Ground-state bootstrap of two coupled Kerr oscillators and one linear mode with one- and three-photon driving

Bosonic modes a, b and c have, with no cut-off on the number of quanta,
  H = a†²a² − a†a + 0.25(a†³ + a³) + b†²b² − b†b + 0.25(b†³ + b³) + 2c†c − 2(c† + c) + 0.5(a†b + b†a) + 0.5(b†c + c†b) + 0.5(a†c + c†a).
Bound its lowest eigenvalue E₀ on both sides.

Bounds, including derived ones, are rounded outwards (lower ones down, upper ones up). Widths, growth factors and percentages come from the printed numbers.

Means are taken in a ground state, averaged over (a, b) → (b, a) and complex conjugation, so they are real. The equations of motion are
  [a, H] = 2a†a² + 0.75a†² − a + 0.5b + 0.5c
  [b, H] = 2b†b² + 0.75b†² + 0.5a − b + 0.5c
  [c, H] = 0.5a + 0.5b + 2c − 2
Stationarity, ⟨[O, H]⟩ = 0, gives
  O = a: 2⟨a†a²⟩ + 0.75⟨a²⟩ − ⟨a⟩ + 0.5⟨b⟩ + 0.5⟨c⟩ = 0
  O = c: 0.5⟨a⟩ + 0.5⟨b⟩ + 2⟨c⟩ − 2 = 0
  O = a²: 4⟨a†a³⟩ + 1.5⟨a†a²⟩ + ⟨ab⟩ + ⟨ac⟩ + 1.5⟨a⟩ = 0
  O = ab: 2⟨a†a²b⟩ + 2⟨b†ab²⟩ + 0.75⟨b†a²⟩ + 0.75⟨b†²a⟩ + 0.5⟨a²⟩ − 2⟨ab⟩ + 0.5⟨ac⟩ + 0.5⟨b²⟩ + 0.5⟨bc⟩ = 0
  O = c²: ⟨ac⟩ + ⟨bc⟩ + 4⟨c²⟩ − 4⟨c⟩ = 0
No operator lowers the ground energy, so ⟨O†[H, O]⟩ ≥ 0:
  O = a: −2⟨a†²a²⟩ − 0.75⟨a³⟩ + ⟨a†a⟩ − 0.5⟨b†a⟩ − 0.5⟨c†a⟩ ≥ 0
  O = a†: 2⟨a†²a²⟩ + 0.75⟨a³⟩ + 3⟨a†a⟩ + 0.5⟨b†a⟩ + 0.5⟨c†a⟩ − 1 ≥ 0
  O = c: −0.5⟨c†a⟩ − 0.5⟨c†b⟩ − 2⟨c†c⟩ + 2⟨c⟩ ≥ 0
  O = c†: 0.5⟨c†a⟩ + 0.5⟨c†b⟩ + 2⟨c†c⟩ − 2⟨c⟩ + 2 ≥ 0
  O = a†a: −2.25⟨a³⟩ − 0.5⟨b†a⟩ − 0.5⟨c†a⟩ ≥ 0
  O = a†b: 2⟨a†²b†a²b⟩ − 2⟨a†b†²ab²⟩ + 0.75⟨b†a³b⟩ − 0.75⟨a†ab³⟩ − 0.5⟨a†b†a²⟩ + 4⟨a†b†ab⟩ − 0.5⟨a†c†ab⟩ + 0.5⟨b†²ab⟩ + 0.5⟨b†c†ab⟩ − 2⟨b†²b²⟩ − 0.75⟨b³⟩ − 0.5⟨b†a⟩ − 0.5⟨c†b⟩ ≥ 0

With squares only, the optimum has ⟨(a†a − 1)(a†a − 2)⟩ = −0.048, which no whole number of quanta allows. Imposing the sign of such products, near the mean numbers that diagonalization gives for the Kerr modes and their total, closes 1.1% of its distance from the best upper bound found below.

By themselves, squares O†O with O above weight 2 add nothing, since their leading terms can't cancel. They count in the rows that impose both ⟨O†O⟩ ≥ 0 and ⟨O†[H, O]⟩ ≥ 0, which do not use the products. The weights are 1 for a and b and 2 for c. The table has the least and greatest ⟨H⟩ that the constraints allow, for all O up to a weight, from exactly checked semidefinite duals. The width between them is relative to 0.897, the best upper bound's gain over the best coherent state, whose energy is about −4.5.

constraints | free moments | lower | upper | width | seconds
squares only | 32 | −6.0749 | none | — | 0.05
squares and such products | 32 | −6.0673 | none | — | 0.1
both, weight 2 | 42 | −6.0749 | −1.905 | 4.6 | 0.1
both, weight 3 | 146 | −5.478 | −3.738 | 1.9 | 2
both, weight 4 | 364 | −5.39753 | −4.897 | 0.56 | 61

A trial state with 18 oscillator states a mode gives E₀ ≤ −5.39701. With constraints left out at weight 3, each bound's distance from the opposite end of the best interval, [−5.39753, −5.39701], grows by the factor in brackets:

restriction | lower | upper
O above weight 2 only annihilates | −5.799 (×5.0) | −2.297 (×1.9)
O above weight 2 has at most one creation operator | −5.695 (×3.7) | −2.922 (×1.5)
no O above weight 2 mixes modes | −5.544 (×1.8) | −3.280 (×1.3)
⟨O†[H, O]⟩ ≥ 0 only to weight 2, stationarity kept | −5.499 (×1.3) | −2.957 (×1.5)
⟨O†O⟩ only to weight 2 | −6.0749 (×8.4) | −2.473 (×1.8)

With ⟨H⟩ at most the trial state's energy, the constraints bound other means, beside uncertified values.

mean of | certified at weight 3 | an optimum with squares only
a†a | [1.14, 1.45] | 1.63
c†c | [1.43, 1.88] | 1.51
a†²a² | [0.55, 1.02] | 1.20
a† + a | [−1.44, −0.74] | −0.77
a†² + a² | [0.40, 1.01] | 0.40
a†b + b†a | [−1.2, 0.6] | −1.11
a†b† + ab | [−0.3, 1.3] | 0.17
a†b†ab | [1.26, 2.05] | 2.61

The best coherent state, rounded to a = −1, b = −1 and c = 1.5, gives E₀ ≤ −4.500. The ratio ⟨a†²a²⟩/⟨a†a⟩² is in [0.26, 0.79], so the number distribution is narrower than Poisson's.